Temple's bound with a proved gap for a 12-site piece of the triangular lattice in the Hubbard model

The sites, with one orbital each, lie on a triangular grid:

 1   2   3   4
       5       6   7
     8   9  10  11
      12

The 17 nearest-neighbour bonds are 1–2–3–4, 6–7, 8–9–10–11, 2–5, 3–5, 4–6, 5–8, 5–9, 6–10, 6–11, 7–11, 8–12 and 9–12. The Hamiltonian is H = −t Σ hᵢⱼ + U Σ nᵢ↑nᵢ↓, where hᵢⱼ = Σσ (c†ᵢσ cⱼσ + h.c.) hops along a bond. Here t = −1 and U = 1, so energies are in units of |t|.

With six electrons and total spin 0, this finite lattice model has 15,730 multiplets, with energies E₀ ≤ E₁ ≤ …. We bound E₀ from both sides, using only products of the Hamiltonian with vectors.

Bounds are rounded outwards: lower ones (including Temple's ρ) down, and upper ones (the mean energies) up. Differences and percentages come from the printed numbers.

Temple's inequality says that a state with mean energy m and variance σ² gives E₀ ≥ m − σ²/(ρ − m), provided that m < ρ ≤ E₁. It follows from ⟨(H − E₀)(H − ρ)⟩ ≥ 0. A Ritz value for E₁ is an upper bound, so it can't serve as ρ. But the repulsion is positive, so no level Eⱼ falls as U grows, and at U = 0 all are known. The one-electron levels are −2.2096, −1.7947, −1.6051, −1.2378, −1, −0.6903, 0.0905, 0.1932, 0.7020, 1.8802, 2.5570 and 3.1144. Listing their occupations from the lowest up, the free singlets begin:

level | occupations | energy
E₀ | 222 | −11.2188
E₁ | 2211 | −10.8515
E₂ | 2121 | −10.6619
E₃ | 22101 | −10.6137
E₄ | 2202 | −10.4842
E₅ | 21201 | −10.4241
E₆ | 221001 | −10.3040
E₇ | 2112 | −10.2946
E₈ | 1221 | −10.2470

The free E₁ gives ρ = −10.852, but at U = 1 the best trial state has m = −10.507252, which is above it. So start from E₈ ≥ −10.248 and raise U in steps, with the start and the steps planned from the numerical low spectrum up to the final U. Eⱼ ≥ x means that at most j levels lie below x, so finding i of them in a window under x leaves at most j − i below the window, there and at all larger U. Residuals verify each value to 10⁻⁴ (0.5 s in all, without the planning).

U | known | eigenvalues found below that | conclusion
0.05 | E₈ ≥ −10.248 | −10.2509, −10.2611 | E₆ ≥ −10.262
0.2 | E₆ ≥ −10.262 | −10.2652, −10.2949 | E₄ ≥ −10.295
0.35 | E₄ ≥ −10.295 | −10.3161, −10.3533 | E₂ ≥ −10.354
0.65 | E₂ ≥ −10.354 | −10.3662 | E₁ ≥ −10.367

So ρ = −10.367 is valid at U = 1, whereas such a chain from E₅ or E₆ is estimated to end near −10.54 or −10.47. The trial states are Lanczos vectors grown from the free ground singlet, which has Σ⟨nᵢ↑nᵢ↓⟩ = 0.008 + 2×0.082 + 0.103 + 0.073 + 0.175 + 0.068 + 0.020 + 0.065 + 0.122 + 0.037 + 0.017 = 0.852, and so m ≈ −11.2188 + 1×0.852. The tridiagonal matrix begins with −10.37, −4.84, −4.14, −1.83, 1.34 on its diagonal and 0.73, 2.81, 3.44, 5.06 beside it. Lehmann's bound is Temple's for the vector of the same Krylov space that makes it highest. Widths are shares of the 0.141 that m gains in all.

Lanczos steps | m ≥ E₀ | σ² | ρ − m | Temple | width | Lehmann | width
0 | −10.366 | 0.535 | −0.001 | no bound | – | no bound | –
1 | −10.4616 | 0.132 | 0.0946 | −11.86 | 992% | −11.62 | 822%
2 | −10.487 | 0.0621 | 0.120 | −11.01 | 371% | −10.83 | 243%
3 | −10.4977 | 0.03954 | 0.1307 | −10.81 | 221% | −10.65 | 108%
4 | −10.502 | 0.0162 | 0.135 | −10.63 | 91% | −10.568 | 47%
6 | −10.5059 | 0.00546 | 0.1389 | −10.546 | 28% | −10.524 | 13%
8 | −10.5068 | 0.00161 | 0.1398 | −10.519 | 8.7% | −10.5119 | 3.6%
10 | −10.5071 | 0.000460 | 0.1401 | −10.5104 | 2.3% | −10.5086 | 1.1%
12 | −10.50720 | 0.000164 | 0.14020 | −10.5084 | 0.85% | −10.50767 | 0.33%
15 | −10.50724 | 0.000038 | 0.14024 | −10.50752 | 0.20% | −10.50735 | 0.078%
20 | −10.507252 | 0.0000041 | 0.140252 | −10.507282 | 0.021% | −10.507262 | 0.0071%

Taking E₀ ≈ −10.507252, after three steps the upper bound is off by 0.0096 and Temple's by 0.30. The inequality allows the admixed states to sit at ρ, 0.140 above E₀, while their typical excitation energy σ²/(m − E₀) is 0.03954/0.0096 ≈ 4.1. The numerical E₁ ≈ −10.151 in place of ρ would narrow Temple's last bracket by a factor of 2.54. Temple's last bound is −10.507282, and Lehmann's best gives −10.507262 ≤ E₀ ≤ −10.507252. This singlet is nondegenerate, with the next at least 0.140252 higher.